Exactly solvable pieces for the SU(4) Heisenberg model on a modulated face-centred cubic lattice, J = (1, 1/4, 1, 1/2)

SU(4) spins, each with four colours, sit on an infinite face-centred cubic lattice with a periodic pattern of couplings. Its 3D cell has four sites (A1 to A4), and A4(1,1,0) is A4 shifted by (1,1,0) cells. Each cell's 24 bonds form four classes of equivalent bonds:
class 1, J₁ = 1: A1–A4, A1–A4(1,1,0), A2–A3, A2–A3(1,−1,0) (making chains)
class 2, J₂ = 1/4: A1–A2, A1–A2(−1,0,0), A1–A2(0,1,0), A1–A2(−1,1,0), A3–A4(0,0,−1), A3–A4(1,0,−1), A3–A4(0,1,−1), A3–A4(1,1,−1) (making sheets)
class 3, J₃ = 1: A1–A4(1,0,0), A1–A4(0,1,0), A2–A3(1,0,0), A2–A3(0,−1,0) (making chains)
class 4, J₄ = 1/2: A1–A1(1,0,0), A1–A1(0,1,0), A2–A2(1,0,0), A2–A2(0,1,0), A3–A3(1,0,0), A3–A3(0,1,0), A4–A4(1,0,0), A4–A4(0,1,0) (making sheets)
At these couplings classes 1 and 3 are also equivalent to each other, but only symmetries that keep each class are used.
H = Σ J Pᵢⱼ counts each bond once, and Pᵢⱼ swaps two sites' colours. Bound the ground-state energy per site, e.

Decimal bounds are rounded outwards (lower ones down, upper ones up). Gaps and percentages come from the printed numbers.

Let pₖ be the mean of ⟨P⟩ over class k. The classes have 1, 2, 1 and 2 bonds per site, so e = p₁ + (1/2)p₂ + p₃ + p₄. An operator inequality on a small piece, averaged over its symmetry copies, constrains p₁, p₂, p₃ and p₄ in any state. Minimizing e under such constraints gives a lower bound. A piece's sites are numbered as listed. The sum C of all swaps within a set equals Σ (column − row) over the boxes of its Young diagram, which has at most four rows, and subsets' diagrams combine by the Littlewood–Richardson rule. Diagrams are given by row lengths, in the order of the C terms.

Single bonds allow −1 ≤ p₁, p₂, p₃, p₄ ≤ 1, so e ≥ −7/2, with the optimum p = (−1, −1, −1, −1).

Stars.
(a) On the four-arm star {A1, A4, A4(1,0,0), A4(0,1,0), A4(1,1,0)}, P₁₂+P₁₃+P₁₄+P₁₅ = C(1…5) − C(2…5) has minimum −3, at [2,1³] [2,1,1] (C = −5, −2), and next −2, for example at [2,2,1] [2,2] (C = −2, 0). Its bonds 1–2, 1–5 (class 1) and 1–3, 1–4 (class 3) give 2p₁ + 2p₃ ≥ −3, which the last optimum's −4 violates.
(b) On the eight-arm star {A1, A2, A4, A2(−1,0,0), A2(0,1,0), A4(1,0,0), A4(0,1,0), A2(−1,1,0), A4(1,1,0)}, P₁₂+P₁₃+P₁₄+P₁₅+P₁₆+P₁₇+P₁₈+P₁₉ = C(1…9) − C(2…9) has minimum −3, at [3,3,2,1] [3,3,2] (C = −3, 0), [4,2,2,1] [4,2,2] (C = −1, 2), [4,3,1,1] [4,3,1] (C = 1, 4) and others, and next −2. Its bonds 1–3, 1–9 (class 1), 1–2, 1–4, 1–5, 1–8 (class 2) and 1–6, 1–7 (class 3) give 2p₁ + 4p₂ + 2p₃ ≥ −3, which the last optimum's −8 violates.
(c) The eight-arm star {A1, A4, A1(1,0,0), A1(−1,0,0), A1(0,1,0), A1(0,−1,0), A4(1,0,0), A4(0,1,0), A4(1,1,0)} has the levels of (b). Its bonds 1–2, 1–9 (class 1), 1–7, 1–8 (class 3) and 1–3, 1–4, 1–5, 1–6 (class 4) give 2p₁ + 2p₃ + 4p₄ ≥ −3, which the last optimum's −8 violates.
By (a), (b) and (c), e = (1/8)(2p₁ + 2p₃) + (1/8)(2p₁ + 4p₂ + 2p₃) + (1/4)(2p₁ + 2p₃ + 4p₄) ≥ −3/8 − 3/8 − 3/4 = −3/2, now at p = (−1/2, 0, −1, 0).

Simplices gain nothing, as p = (−1/2, 0, −1, 0) still satisfies both inequalities kept for these pieces: p₁ + p₃ + p₄ ≥ −3, from equal weights on the triangle {A1, A4, A4(1,0,0)}; and 2p₂ + p₄ ≥ −3, from equal weights on the triangle {A1, A2, A1(1,0,0)}.

Complete multipartite pieces.
(d) On the complete bipartite graph of 2 + 4 sites {A1, A3, A2, A2(−1,0,0), A2(0,1,0), A2(−1,1,0)}, P₁₃+P₁₄+P₁₅+P₁₆+P₂₃+P₂₄+P₂₅+P₂₆ = C(1…6) − C(3…6) − C(1,2) has minimum −4, at [2,2,1,1] [2,2] [1,1] (C = −5, 0, −1), [3,1³] [3,1] [1,1] (C = −3, 2, −1), [2,2,1,1] [2,1,1] [2] (C = −5, −2, 1) and others, and next −3. Its bonds 2–3, 2–6 (class 1), 1–3, 1–4, 1–5, 1–6 (class 2) and 2–4, 2–5 (class 3) give 2p₁ + 4p₂ + 2p₃ ≥ −4, which the last optimum's −3 satisfies.
They gain nothing, as p = (−1/2, 0, −1, 0) still satisfies all 23 inequalities kept for these pieces. The others aren't listed here.

Pieces with weighted inner bonds gain nothing, as p = (−2/3, 0, −5/6, 0) has the same energy and satisfies the earlier ones and all 326 inequalities kept for these pieces, which aren't listed here.

Trial states give upper bounds.
A group of n sites, antisymmetrized in n colours, has P = −1 inside. Between groups of n and m sites with s colours in common, ⟨P⟩ = s/(nm).
Colour {A1} with 1, {A2, A2(−1,0,0), A3(0,−1,0)} with 2,3,4, {A3} with 1 and {A4, A1(−1,0,0), A4(−1,0,0)} with 2,3,4, and repeat by (1,1,0), (1,−1,0) and (0,0,1). Then p₁ = (2 × (−1) + 4 × 0 + 2 × 1/3)/8 = −1/6, p₂ = (8 × 0 + 8 × 1/3)/16 = 1/6, p₃ = (2 × (−1) + 4 × 0 + 2 × 1/3)/8 = −1/6 and p₄ = (2 × (−1) + 8 × 0 + 6 × 1/3)/16 = 0, so e ≤ −1/4 = −0.25.
Colour {A1, A4, A1(−1,0,0), A4(0,1,0)} with 1,2,3,4 and {A2, A3, A2(0,1,0), A3(1,0,0)} with 1,2,3,4, and repeat by (1,1,0), (1,−1,0) and (0,0,1). Then p₁ = (4 × (−1) + 4 × 1/4)/8 = −3/8, p₂ = 1/4, p₃ = (4 × (−1) + 4 × 1/4)/8 = −3/8 and p₄ = (4 × (−1) + 12 × 1/4)/16 = −1/16, so e ≤ −11/16 = −0.6875.
Random colours have e = 7/8, and the second state gains 25/16 on that.

Each row keeps the pieces above it, except in the last column. Gaps run from the exact fractions above to the −11/16 of the second state, relative to that gain.
pieces added | inequalities kept for these pieces (the strongest for each left side) | e ≥ | gap | e ≥ from these and single bonds
single bonds | 8 | −3.5000 | 180% | −3.5000
stars | 48 | −1.5000 | 52% | −1.5000
simplices | 2 | −1.5000 | 52% | −3.5000
complete multipartite pieces | 23 | −1.5000 | 52% | −2.0000
pieces with weighted inner bonds | 326 | −1.5000 | 52% | −1.8215
The last column also rests on:
  4p₃ + 4p₄ ≥ −4, from equal weights on the complete bipartite graph of 2 + 4 sites {A1, A4, A1(−1,0,0), A1(0,−1,0), A4(1,0,0), A4(0,1,0)}
  4p₁ + 4p₄ ≥ −4, from equal weights on the complete bipartite graph of 2 + 4 sites {A1, A4(1,0,0), A4, A1(1,0,0), A1(0,−1,0), A4(1,1,0)}
  2p₁ + 2p₃ − p₄ ≥ −3, from weights 2 (1–2, 1–3) and −1 (2–3) on the triangle {A1, A4, A4(1,0,0)}
  4p₁ + 4p₂ + 4p₃ − p₄ ≥ −7, from weights 2 (1–3, 1–4, 1–5, 2–3, 2–4, 2–5) and −1 (1–2) on the 5-site piece {A1, A1(1,0,0), A2, A4(1,0,0), A4(1,1,0)}
  4p₁ + 4p₃ + 12p₄ ≥ −8, from weights 2 (1–2, 1–3, 1–4, 1–5, 1–6, 1–7, 1–8, 1–9) and 1 (6–8, 6–9, 7–8, 7–9) on the 9-site piece {A1, A1(1,0,0), A1(−1,0,0), A1(0,1,0), A1(0,−1,0), A4, A4(1,1,0), A4(1,0,0), A4(0,1,0)}
  for complete multipartite pieces, e = (1/2)p₁ + (1/8)(2p₁ + 4p₂ + 2p₃) + (3/16)(4p₃ + 4p₄) + (1/16)(4p₁ + 4p₄) ≥ −1/2 − 1/2 − 3/4 − 1/4 = −2
  for pieces with weighted inner bonds, e = (3/56)(2p₁ + 2p₃ − p₄) + (1/8)(4p₁ + 4p₂ + 4p₃ − p₄) + (11/112)(4p₁ + 4p₃ + 12p₄) ≥ −9/56 − 7/8 − 11/14 = −51/28
Of the inequalities kept in all rows together, 388 aren't printed above, as no bound in the table needs them.

So −1.5000 ≤ e ≤ −0.6875. The second state leaves slack 3/2 in (a), 5/2 in (b) and 5/4 in (c). Multiplied by 1/8, 1/8 and 1/4, that is 23%, 38% and 38% of the gap of 13/16 (99% in all, owing to rounding). With e ≤ −11/16, single bonds and the lettered inequalities force p₄ ≤ 0.813.

Varying J₄ alone also uses:
  4p₄ ≥ −3, from equal weights on the four-arm star {A1, A1(1,0,0), A1(−1,0,0), A1(0,1,0), A1(0,−1,0)}
  2p₁ + 4p₂ + 2p₃ + 4p₄ ≥ −3, from equal weights on the twelve-arm star {A1, A2, A4, A1(1,0,0), A1(−1,0,0), A1(0,1,0), A1(0,−1,0), A2(−1,0,0), A2(0,1,0), A4(1,0,0), A4(0,1,0), A2(−1,1,0), A4(1,1,0)}
  8p₂ + 12p₄ ≥ −8, from weights 2 (1–2, 1–3, 1–4, 1–5, 1–6, 1–7, 1–8, 1–9) and 1 (6–8, 6–9, 7–8, 7–9) on the 9-site piece {A1, A1(1,0,0), A1(−1,0,0), A1(0,1,0), A1(0,−1,0), A2, A2(−1,1,0), A2(−1,0,0), A2(0,1,0)}
  4p₁ + 4p₃ + 12p₄ ≥ −8, as above
The bound is then a broken line:
J₄ | optimal p | e ≥
0 to 1 | (−2/3, 0, −5/6, 0) | −3/2
1 to 11/8 | (0, 0, −1/2, −1/2) | −1/2 − J₄
11/8 to 15/8 | (0, −1/16, −1/8, −5/8) | −5/32 − (5/4)J₄
15/8 to 2 | (1/4, 1/8, 0, −3/4) | 5/16 − (3/2)J₄